Boundary terms in a cluster bound for the attractive Hubbard model on the trellis lattice at n = 1/2

Spin-½ electrons move on an infinite two-dimensional lattice with sites A and B in each cell. Each cell's bonds, with the far end's cell offset in brackets, are of three types:
  α (legs): A–A(1,0), B–B(1,0), with t = 1
  β (rungs): A–B, with t = 1.5
  γ (between ladders): B–A(0,1), B–A(1,1), with t = 1
Each site has five bonds.

  H = −Σ_bonds t T_ij + Σ_sites U d_i,

with T_ij = Σ_σ (c†_iσ c_jσ + h.c.), n_i = n_i↑ + n_i↓ and d_i = n_i↑ n_i↓. Here U = −6. There are n = 1/2 electrons per site, or 1 per cell, and e is the ground-state energy per site.

Take the cluster A00 B00 A01 A10 B10 A11, with sites numbered 1 to 6 in that order. Sites are named by position, so B10 is site B of cell (1,0). Which equalities between the means of equivalent operators raise its lower bound on e most, starting from equal weights?

Bounds are rounded outwards (lower ones down, upper ones up). Gaps and percentages come from the printed numbers.

Averaging a ground state over the lattice's symmetries keeps its energy and gives equivalent terms equal means. All sites are equivalent. So if a cluster operator h has the same total coefficient, for each type of term, as one cell of H − μ Σ n_i, then 2e − μ = ⟨h⟩, which is at least the lowest level λ of h over all sectors of particle number and Sᶻ. Each bound has its own best μ, and a cluster's means refer to a mixture of the lowest states of h with the right density. The cluster has the bonds α 14 25 36, β 12 45, γ 23 26 56. Equal weights give
  h = −(2/3)(T_14 + T_23 + T_25 + T_26 + T_36 + T_56) − 0.75(T_12 + T_45) − 2(d_1 + d_2 + d_3 + d_4 + d_5 + d_6) − μ[(1/3)(n_1 + n_2 + n_3 + n_4 + n_5 + n_6)],
and e ≥ −2.9354 at μ ≈ −4.13. The largest sector has 400 states. Some of the means that should agree are (uncertified)
  d_1 0.091, d_2 0.177, d_3 0.094, d_4 0.221, d_5 0.090, d_6 0.145;
  T_14 0.707, T_25 0.871, T_36 0.840;
  T_12 0.514, T_45 0.640;
  T_23 0.845, T_26 1.106, T_56 0.687;
  n_1 0.331, n_2 0.682, n_3 0.390, n_4 0.610, n_5 0.417, n_6 0.569.

Upper bounds come from trial states. Uncorrelated sites, filled at random so as to minimize just the on-site terms, have energy −1.5. A BCS state (on-site pair amplitudes up to 0.29) gives e ≤ −2.2673. Separate strips holding 17/20 of the bonds, in matrix-product states of bond dimension 120, give e ≤ −2.2422. A gap is the distance from a lower bound to −2.2673, relative to the energy −1.5 + 2.2673 = 0.7673 gained over the uncorrelated sites.

If operators F and G are equivalent in the lattice, a multiple of F − G may be added to h, and the best one forces ⟨F⟩ = ⟨G⟩. We write P_ij = c†_i↑ c†_i↓ c_j↓ c_j↑ + h.c., X_ij = Σ_σ (c†_iσ c_jσ + h.c.) n_i,−σ, Y_ij = Σ_σ (c†_iσ c_jσ + h.c.)(n_i,−σ − n_j,−σ)² and R_kij = c†_k↑ c†_k↓ (c_i↓ c_j↑ + c_j↓ c_i↑) + h.c. For the five types of operator whose means disagree most, among simple ones on up to three orbitals, imposing just the most violated relation gives
  n_4 T_26 − n_1 T_56, with mean 0.514: e ≥ −2.9252;
  T_26 − T_56, with mean 0.419: e ≥ −2.9105;
  Y_26 − Y_56, with mean 0.364: e ≥ −2.9170;
  n_2 − n_1, with mean 0.351: e ≥ −2.9214;
  n_2 n_4 − n_1 n_5, with mean 0.326: e ≥ −2.9230.
Each step below makes such trials and keeps the best, reoptimizing all coefficients. An arrow is a translation, and ~ another symmetry.
step | F | G | their sites | ⟨F⟩, ⟨G⟩ before | both after | lower bound | its rise as a share of the starting gap
1 | T_26 | T_56 | B00 A11 ~ B10 A11 | 1.106, 0.687 | 0.932 | −2.9105 | 3.7%
2 | T_26 | T_23 | B00 A11 ~ B00 A01 | 0.932, 0.673 | 0.832 | −2.8989 | 1.7%
3 | R_514 | R_425 | B10 A00 A10 ~ A10 B00 B10 | 0.172, 0.046 | 0.116 | −2.8926 | 0.9%
4 | T_25 | T_14 | B00 B10 ~ A00 A10 | 0.909, 0.725 | 0.840 | −2.8881 | 0.7%
5 | Y_14 | Y_25 | A00 A10 ~ B00 B10 | 0.678, 0.489 | 0.479 | −2.8469 | 6.2%
6 | n_2 T_14 | n_1 T_25 | B00 A00 A10 ~ A00 B00 B10 | 0.332, 0.152 | 0.265 | −2.8420 | 0.7%
7 | n_5 T_14 | n_4 T_25 | B10 A00 A10 ~ A10 B00 B10 | 0.305, 0.187 | 0.270 | −2.8403 | 0.3%
8 | R_623 | R_326 | A11 B00 A01 ~ A01 B00 A11 | 0.252, 0.150 | 0.202 | −2.8356 | 0.7%
9 | n_2 T_45 | n_4 T_12 | B00 A10 B10 ~ A10 A00 B00 | 0.219, 0.144 | 0.188 | −2.8345 | 0.2%
10 | Y_23 | Y_26 | B00 A01 ~ B00 A11 | 0.441, 0.390 | 0.411 | −2.8320 | 0.4%
11 | n_2 T_56 | n_3 T_26 | B00 B10 A11 ~ A01 B00 A11 | 0.207, 0.117 | 0.159 | −2.8296 | 0.4%
12 | R_613 | R_316 | A11 A00 A01 ~ A01 A00 A11 | 0.025, −0.037 | 0.001 | −2.8278 | 0.3%
13 | X_13 | X_16 | A00 A01 ~ A00 A11 | 0.012, −0.039 | −0.020 | −2.8264 | 0.2%
14 | R_236 | R_625 | B00 A01 A11 ~ A11 B00 B10 | 0.213, 0.171 | 0.194 | −2.8254 | 0.1%
15 | P_36 | P_25 | A01 A11 ~ B00 B10 | 0.247, 0.203 | 0.214 | −2.8243 | 0.2%

Steps 3, 5, 6, 7, 8, 9, 10, 11, 12, 13, 14 and 15 bring in operators that h did not contain. Rounded to three decimals, the final certificate, at μ = −4.123, adds to h
  0.24(T_26 − T_56) + 0.515(T_26 − T_23) + 0.091(R_514 − R_425) + 0.895(T_25 − T_14) + 0.822(Y_14 − Y_25) + 0.113(n_2 T_14 − n_1 T_25) + 0.056(n_5 T_14 − n_4 T_25) + 0.045(R_623 − R_326) + 0.069(n_2 T_45 − n_4 T_12) + 0.366(Y_23 − Y_26) + 0.129(n_2 T_56 − n_3 T_26) + 0.136(R_613 − R_316) + 0.11(X_13 − X_16) + 0.11(R_236 − R_625) + 0.103(P_36 − P_25).
With 0, 1, 2, … electrons the lowest levels are about 0.00, −0.59, −1.526, −1.525, −1.526, −1.46, −1.526, −0.69, −0.28, 1.04, 1.40, 3.21, 4.49. The proved minimum gives e ≥ [−1.5258 − 4.123]/2 = −2.8244. A separate certificate, not shown, has less rounded coefficients, and its own minimum over all particle numbers gives −2.8243.

Optimizing the weights of H's terms imposes 15 relations and gives −2.8318. Whole families, with S_i the spin at i and S_ij = ½ c†_i σ c_j + h.c. (σ being the Pauli matrices), add to that:
family | more relations | lower bound | share of that gap closed
+ X_ij | 21 | −2.8058 | 4.6%
+ R_kij | 27 | −2.8074 | 4.3%
+ S_k·S_ij | 27 | −2.8118 | 3.5%
+ n_k T_ij | 27 | −2.8119 | 3.5%
+ Y_ij | 8 | −2.8125 | 3.4%
+ S_i·S_j | 8 | −2.8151 | 3.0%
+ d_k T_ij | 27 | −2.8163 | 2.7%
+ T_ij | 3 | −2.8223 | 1.7%
+ n_i d_j | 21 | −2.8223 | 1.7%
+ n_k S_i·S_j | 27 | −2.8237 | 1.4%
+ n_i n_j | 8 | −2.8247 | 1.3%
+ P_ij | 8 | −2.8264 | 1.0%
+ d_k S_i·S_j | 27 | −2.8270 | 0.9%
+ n_k n_i n_j | 8 | −2.8293 | 0.4%
+ d_i d_j | 8 | −2.8309 | 0.2%
+ the families on up to two orbitals together | 85 | −2.8035 | 5.0%
The first eight families' largest mismatches at the optimized weights are X_51 0.176 against X_42 0.094; R_514 0.206 against R_425 0.086; S_2·S_45 −0.055 against S_1·S_45 −0.083; n_4 T_15 0.209 against n_5 T_24 0.059; Y_14 0.630 against Y_25 0.536; S_2·S_5 −0.054 against S_1·S_4 −0.078; d_4 T_15 0.031 against d_5 T_24 −0.013; T_15 0.614 against T_24 0.475.
The last row took 12 s from a warm start, and the 15 chosen relations reach 84% of its gain over their starting point.

The gap 0.5362 of the best bound splits among the terms of H by the difference of their uncertified means:
term | coefficient per site | mean in the bound | in the best trial state | part of the gap
d_i | −6 | 0.1260 | 0.1457 | −0.1182
T_ij on α bonds | −1 | 0.9089 | 0.4589 | 0.4500
T_ij on β bonds | −0.75 | 0.5789 | 0.5368 | 0.0316
T_ij on γ bonds | −1 | 0.7045 | 0.5318 | 0.1727
These approximate parts add up to 0.5361.

Result: −2.8035 ≤ e ≤ −2.2673, a gap of 70%. The lower bound comes from adding the families on up to two orbitals together, by a separate certificate that is not shown.